Particular solutions in a convex heptagon

The vertices are A(0, 0), B(5, 0), C(7, 1), D(6, 2), E(3, 3), F(1, 3) and G(0, 1), anticlockwise. Enclose the lowest eigenvalues of the continuum −∇² with hard walls.

Bounds are rounded outwards (lower ones down, upper ones up), and the relative error ε is rounded up.

In polar coordinates about a corner, with θ = 0 on the next side and continuous across the polygon, write [ν] = J_ν(1.24r) sin νθ. If ν is a multiple of 180°/angle, this vanishes on both adjacent sides. The sum u of the terms below solves −∇²u = 1.24²u exactly, and is fitted to be small on the walls. Every fit starts from an accurate finite-element estimate of the level.

corner | angle | terms | r, θ at (2.5, 1.5) | value there
A | 90° | −1.29[2] | 2.915, 31.0° | −0.504
B | 153.43° | 0.38[1.173] − 0.09[2.346] + 0.61[3.519] | 2.915, 122.5° | 0.258
C | 71.57° | −1.39[2.515] | 4.528, 38.7° | −0.074
D | 153.43° | 0.47[1.173] + 1.02[2.346] | 3.536, 26.6° | 0.294
E | 161.57° | 0.81[1.114] − 0.43[2.228] + 0.63[3.342] | 1.581, 71.6° | 0.366
F | 116.57° | 1.86[1.544] + 0.67[3.088] | 2.121, 71.6° | 0.806
G | 153.43° | −0.67[1.173] − 0.16[2.346] | 2.550, 101.3° | −0.144

side | u at its midpoint, corner by corner | proved bound on its size along the side
AB | −0.017 + 0.064 − 0.161 + 0.348 − 0.215 = 0.019 | 0.025
BC | 0.051 − 0.019 + 0.220 − 0.196 − 0.055 = 0.001 | 0.023
CD | 0.0224 + 0.1275 + 0.0725 − 0.0689 − 0.1494 = 0.0041 | 0.0058
DE | 0.327 − 0.012 − 0.367 − 0.097 + 0.158 = 0.009 | 0.022
EF | −0.271 − 0.001 + 0.278 + 0.015 − 0.004 = 0.017 | 0.022
FG | −0.275 + 0.085 + 0.317 − 0.224 + 0.114 = 0.017 | 0.026
GA | 0.029 + 0.124 − 0.236 − 0.046 + 0.158 = 0.029 | 0.030

On the disc of radius 1.5 about (2.5, 1.5), the angular mean of u is 1.002 J₀(1.24r), whose square integrates to 1.002²π×1.5²(J₀² + J₁²), with J₀ = 0.305 and J₁ = 0.582 at the rim. So ‖u‖ ≥ 1.75. Then ε = (wall maximum)√area/‖u‖ ≤ 0.030√16/1.75 ≤ 0.069, and Moler–Payne puts a level between 1.24²/(1 ± ε), in [1.43, 1.66]. It is λ₁, since finite elements prove λ₂ ≥ 2.58. Longer sums, with the wavenumber refitted, give:

terms | relative error ε | lower | upper | time
16 | 0.044 | 1.48 | 1.62 | 0.3 s
24 | 0.0079 | 1.538 | 1.564 | 0.5 s
32 | 0.00049 | 1.5501 | 1.5517 | 0.6 s
40 | 9.5×10⁻⁵ | 1.55074 | 1.55104 | 0.6 s
48 | 2.2×10⁻⁵ | 1.550857 | 1.550926 | 0.6 s

With one corner left out and all 32 terms placed at the others, ε is 0.037 without E (ν = 1.114), 0.028 without B (ν = 1.173), 0.017 without F (ν = 1.544), 0.015 without G (ν = 1.173), 0.0088 without D (ν = 1.173), 0.0013 without A (ν = 2) and 0.00040 without C (ν = 2.515).

Higher levels are enclosed in the same way, and numbered by finite-element bounds on their neighbours.

level | the one before ≤ | the next ≥ | ε, 48 terms | enclosure
2 | 1.56 | 3.96 | 3.5×10⁻⁵ | 2.60267 to 2.60287
3 | 2.61 | 4.96 | 0.00013 | 4.0114 to 4.0125
4 | 4.02 | 5.81 | 9.0×10⁻⁵ | 5.03907 to 5.03998